Bounds on the spin states of a dimer of face-sharing t₂g ions with eight electrons

The cluster has six orbitals and eight electrons, with model parameters in eV:
- ions A and B: orbitals a, e and e′ at ε = 0, with e and e′ raised by 0.5; U = 2, J = 0.3
Each atom has Σ εᵢnᵢ + U Σ nᵢ↑nᵢ↓, plus Kanamori's (U − 5J/2)nᵢnⱼ − 2J Sᵢ·Sⱼ + J(c†ᵢ↑c†ᵢ↓cⱼ↓cⱼ↑ + h.c.) for each pair of its orbitals. The hopping −t Σσ (c†ᵢσ cⱼσ + h.c.) has t = 0.4 for A(a)–B(a); t = −0.1 for A(e)–B(e) and A(e′)–B(e′).

E(S) is this finite model's lowest energy with total spin S, measured from 18.2 eV, the rounded minimum without hopping. Which spin is lowest, and how much of the Hilbert space does a proof need?

Bounds are rounded outwards (lower ones down, upper ones up, after a tiny safety margin that can shift even round values). Unless stated otherwise, differences and percentages come from the printed numbers.

Write n(s) for an atom with n electrons and spin s. The atomic multiplets used below are
- A and B: 2(0) at 1.874, 2.7 and 3.426; 3(1/2) at 4.917, 5.2, 5.8 and 6.083; 4(1) at 9.1 and 9.6; 4(0) at 9.7, 10.1, 10.2 and 11.2; 5(1/2) at 15.5 and 16; 6(0) at 23

Sort the states of spin S into classes by the multiplet on each atom, merging classes that differ by a symmetry of the bond pattern. If a state's parts have lengths xₖ, then ⟨H⟩ ≥ Σ fₖxₖ² − 2Σ τₖₗxₖxₗ, where fₖ is class k's atomic energy and τₖₗ, for l < k, is the norm of the hopping between two classes. So this comparison matrix's lowest eigenvalue bounds E(S) from below. H also conserves the parity of the electron count in each of {A(a), B(a)}, {A(e), B(e)} and {A(e′), B(e′)}, so each parity sector can have its own matrix, and E(S) is at least the least of their bounds. Numerically a lowest state lies in (even, even, even) for S = 0, 1 and 2. There the matrix has 16 classes for S = 0, eight classes for S = 1 and two classes for S = 2.

class | A B | f | τ to earlier rows, S = 0 | τ to earlier rows, S = 1 | τ to earlier rows, S = 2 | x² at the bound, S = 0 | true weight
1 | 4(1) 4(1) | 0 | – | – | – | 0.984 | 0.987
2 | 4(1) 4(0) | 0.6 | no such state | – | no such state | – | –
3 | 4(1) 4(1) | 1 | – | – | – | 0.002 | 0.00007
4 | 4(0) 4(0) | 1.2 | – | no such state | no such state | 0.0004 | 0.0003
5 | 4(0) 4(0) | 1.6 | – | no such state | no such state | 0.0002 | <10⁻⁵
6 | 4(1) 4(0) | 1.6 | no such state | – | no such state | – | –
7 | 4(0) 4(0) | 2 | – | no such state | no such state | 0.00007 | 0.00005
8 | 4(0) 4(0) | 2.2 | – | no such state | no such state | 0.0001 | <10⁻⁵
9 | 5(1/2) 3(1/2) | 2.217 | 0.236 to 1, 0.185 to 3, 0.193 to 4, 0.190 to 5, 0.132 to 7, 0.107 to 8 | 0.193 to 1, 0.193 to 2, 0.151 to 3, 0.151 to 6 | no such state | 0.012 | 0.012
10 | 4(0) 4(0) | 2.7 | 0.0480 to 9 | no such state | no such state | 0.00002 | <10⁻⁵
11 | 5(1/2) 3(1/2) | 3 | 0.173 to 3, 0.241 to 5, 0.100 to 8, 0.512 to 10 | 0.141 to 3, 0.141 to 6 | no such state | 0.00002 | <10⁻⁵
12 | 4(0) 4(0) | 3.1 | 0.0503 to 9 | no such state | no such state | 0.00001 | <10⁻⁵
13 | 5(1/2) 3(1/2) | 3.383 | 0.0654 to 1, 0.668 to 3, 0.0534 to 4, 0.0581 to 5, 0.0435 to 7, 0.385 to 8, 0.146 to 10, 0.136 to 12 | 0.0534 to 1, 0.0534 to 2, 0.545 to 3, 0.545 to 6 | no such state | 0.0009 | 0.0003
14 | 5(1/2) 3(1/2) | 3.6 | 0.173 to 3, 0.309 to 7, 0.100 to 8, 0.566 to 12 | 0.141 to 3, 0.141 to 6 | no such state | 0.00002 | <10⁻⁵
15 | 4(0) 4(0) | 4.2 | 0.00419 to 9, 0.0812 to 13, 0.309 to 14 | no such state | no such state | <10⁻⁵ | <10⁻⁵
16 | 6(0) 2(0) | 6.674 | 0.196 to 9, 0.0123 to 13, 0.161 to 14 | no such state | no such state | 0.00001 | 0.00001
17 | 6(0) 2(0) | 7.5 | 0.0377 to 9, 0.566 to 11, 0.136 to 13 | no such state | no such state | <10⁻⁵ | <10⁻⁵
18 | 6(0) 2(0) | 8.226 | 0.0188 to 9, 0.146 to 13, 0.542 to 14 | no such state | no such state | <10⁻⁵ | <10⁻⁵

With their entries unrounded, the matrices' lowest eigenvalues are at least −0.02860, −0.01892 and −0.00001. Next, keep all states below a cut in f. Alone they give an upper bound. Keeping their coupling to the rest, whose own block is replaced by floors from its comparison matrix, gives a lower bound. For S = 0 the cuts keep 5, 62 and 93 of 105 states. The last row is a verified diagonalization, and the others took 0.4 s in all.

method | E(0) | E(1) | E(2)
classes by charge alone | ≥ −0.3189 | ≥ −0.4056 | ≥ −0.1434
classes by multiplet | ≥ −0.0287 | ≥ −0.0194 | ≥ −0.0001
classes by multiplet and parity | ≥ −0.0286 | ≥ −0.0190 | ≥ −0.0001
cut at 1 eV | [−0.0286, 0.0001] | [−0.0189, 0.0001] | [−0.0001, 0.0001]
cut at 3 eV | [−0.0268, −0.0257] | [−0.0176, −0.0169] | [−0.0001, 0.0001]
cut at 6 eV | [−0.0268, −0.0266] | [−0.0176, −0.0175] | [−0.0001, 0.0001]
all states | [−0.02671, −0.02670] | [−0.01751, −0.01750] | [−0.00001, 0.00001]

For S = 0 the multiplet bound in the sector shown misses the last row's upper end by 0.0019 eV, or 7.1% of |E(0)|, which measures the gain from hopping. Making the true state's couplings between classes all negative accounts for 77% of the unrounded slack; that part is interference around loops of classes. The ground state is a singlet, and the triplet is 9.19 to 9.21 meV higher. Given its upper bound, the rows down to classes by multiplet already exclude the other spins shown. Successive intervals from S = 0 are in the ratio 1 : 1.90, where a Heisenberg coupling gives 1 : 2 and pure double exchange gives equal ones.

With every hopping scaled, the bound by multiplet and parity and a numerical eigenvector give these brackets.

factor | E(0) | E(1) | E(2) | width/|E(0)|
0.25 | [−0.00166, −0.00165] | [−0.00111, −0.00109] | [−0.00001, 0.00001] | –
0.5 | [−0.00672, −0.00661] | [−0.00448, −0.00439] | [−0.00001, 0.00001] | 1.7%
1.5 | [−0.075, −0.061] | [−0.0479, −0.0391] | [−0.00001, 0.00001] | 23%
2 | [−0.191, −0.111] | [−0.343, −0.069] | [−0.09128, −0.09127] | 72%